Excited levels of a sum of two powers, bounded by tangent power laws

In the continuum in three dimensions, H = −∇² + V(r) (ħ = 1, mass ½), with V(r) = r³ + √r. A level (n,ℓ) has n radial nodes and angular momentum ℓ. Bound (0,5), (1,4), (3,1), (2,3), (1,5), (0,8), (3,4), (8,1) and (0,20), with errors relative to each level's kinetic energy.

Bounds are rounded outwards (lower ones down, upper ones up). Errors and gaps come from the printed numbers.

Here V′ = 0.5/√r + 3r² is positive, and V″ = 6r − 0.25/r^(3/2). If V is a convex function of h(r), each tangent c + a h lies below V and bounds every level from below, by min–max. Concavity gives upper bounds. Any contact radius t is valid. The tables round the best t, and give the tangent's a and c, the level in the potential a h, and the bound that results. Errors are measured from the middle of the node count's intervals, in the last table.

For h = −1/r, rV″ + 2V′ = 0.75/√r + 12r² is positive, so V is convex in h. Then a = 0.5t^(3/2) + 3t⁴ and c = 1.5√t + 4t³. The Coulomb levels give E ≥ c − 0.25a²/N², with N = n + ℓ + 1. This is best where t³V′ = 0.5t^(5/2) + 3t⁵ equals 2N².
level | N | t | a | c | level of a h | lower | error
(0,5) | 6 | 1.88 | 38.7648 | 28.6354 | −10.4355 | 18.1 | 19%
(1,4) | 6 | 1.88 | 38.7648 | 28.6354 | −10.4355 | 18.1 | 45%
(3,1) | 5 | 1.74 | 28.65 | 23.05 | −8.21 | 14.8 | 85%
(2,3) | 6 | 1.88 | 38.7648 | 28.6354 | −10.4355 | 18.1 | 63%
(1,5) | 7 | 2 | 49.41 | 34.12 | −12.46 | 21.6 | 40%
(0,8) | 9 | 2.2 | 71.91 | 44.82 | −15.96 | 28.8 | 13%
(3,4) | 8 | 2.1 | 59.87 | 39.22 | −14.00 | 25.2 | 65%
(8,1) | 10 | 2.3 | 85.70 | 50.94 | −18.36 | 32.5 | 93%
(0,20) | 21 | 3.1 | 279.8 | 121.81 | −44.38 | 77.4 | 5.7%

For h = √r, rV″ + V′/2 = 7.5r² is positive, so V is convex in h. Then a = 1 + 6t^(5/2) and c = −5t³. By scaling, E ≥ c + ε a^(4/5), where ε is a node-count bound for −∇² + √r.
level | ε | t | a | c | level of a h | lower | error
(0,5) | 3.4424 | 1.91 | 31.25 | −34.84 | 54.04 | 19.2 | 9.4%
(1,4) | 3.5727 | 1.99 | 34.518 | −39.40 | 60.73 | 21.3 | 22%
(3,1) | 3.6473 | 2 | 34.94 | −40.00 | 62.61 | 22.6 | 38%
(2,3) | 3.7027 | 2.1 | 39.34 | −46.31 | 69.89 | 23.5 | 31%
(1,5) | 3.7704 | 2.1 | 39.344 | −46.31 | 71.17 | 24.8 | 20%
(0,8) | 4.0231 | 2.2 | 44.073 | −53.24 | 83.16 | 29.9 | 6.8%
(3,4) | 4.1726 | 2.3 | 49.14 | −60.84 | 94.09 | 33.2 | 31%
(8,1) | 4.9579 | 2.8 | 79.713 | −109.76 | 164.63 | 54.8 | 40%
(0,20) | 5.6053 | 3.1 | 102.52 | −148.96 | 227.64 | 78.6 | 3.2%

For h = r³, rV″ − 2V′ = −1.25/√r is negative, so V is concave in h. Then a = 1/(6t^(5/2)) + 1 and c = 5√t/6. By scaling, E ≤ c + ε a^(2/5), where ε is a node-count bound for −∇² + r³.
level | ε | t | a | c | level of a h | upper | error
(0,5) | 18.917 | 1.95 | 1.03139 | 1.1637 | 19.1523 | 20.316 | 0.27%
(1,4) | 23.066 | 2.1 | 1.02608 | 1.2076 | 23.3048 | 24.513 | 0.59%
(3,1) | 27.526 | 2.2 | 1.0232 | 1.236 | 27.780 | 29.02 | 1.1%
(2,3) | 27.209 | 2.2 | 1.0232 | 1.236 | 27.460 | 28.70 | 0.78%
(1,5) | 26.681 | 2.2 | 1.02322 | 1.2360 | 26.9271 | 28.164 | 0.47%
(0,8) | 29.637 | 2.3 | 1.020774 | 1.2638 | 29.8818 | 31.146 | 0.13%
(3,4) | 39.151 | 2.5 | 1.0169 | 1.318 | 39.414 | 40.74 | 0.61%
(8,1) | 70.113 | 3 | 1.0107 | 1.443 | 70.412 | 71.86 | 0.52%
(0,20) | 78.35 | 3.1 | 1.0098502 | 1.46723 | 78.65780 | 80.126 | 0.029%

A validated node count gives the true levels. They are shown with the gap between the best bounds above, the uncertified kinetic energy and mean radius, and the local power 1 + rV″/V′ there:
level | E between | envelope gap | ⟨T⟩ | ⟨r⟩ | power
(0,5) | 20.2853 and 20.2854 | 9.7% | 11.5 | 1.89 | 2.92
(1,4) | 24.4304 and 24.4305 | 23% | 14.0 | 1.91 | 2.92
(3,1) | 28.845 and 28.846 | 39% | 16.6 | 1.88 | 2.92
(2,3) | 28.571 and 28.572 | 32% | 16.5 | 1.94 | 2.92
(1,5) | 28.0889 and 28.0890 | 21% | 16.1 | 2.03 | 2.93
(0,8) | 31.1233 and 31.1234 | 7.0% | 17.9 | 2.22 | 2.94
(3,4) | 40.595 and 40.596 | 32% | 23.6 | 2.19 | 2.94
(8,1) | 71.638 and 71.639 | 40% | 42.2 | 2.54 | 2.96
(0,20) | 80.1123 and 80.1124 | 3.2% | 47.2 | 3.11 | 2.98

Of the eight steps between these levels in order of energy, the envelopes prove (0,5) < (1,4), (1,4) < (1,5), (3,1) < (0,8), (0,8) < (3,4), (3,4) < (8,1) and (8,1) < (0,20). Convexity in −1/r itself (Baumgartner–Grosse–Martin) puts (1,4) above (0,5) and (2,3) above (1,4), in fact by 4.1 and 4.1.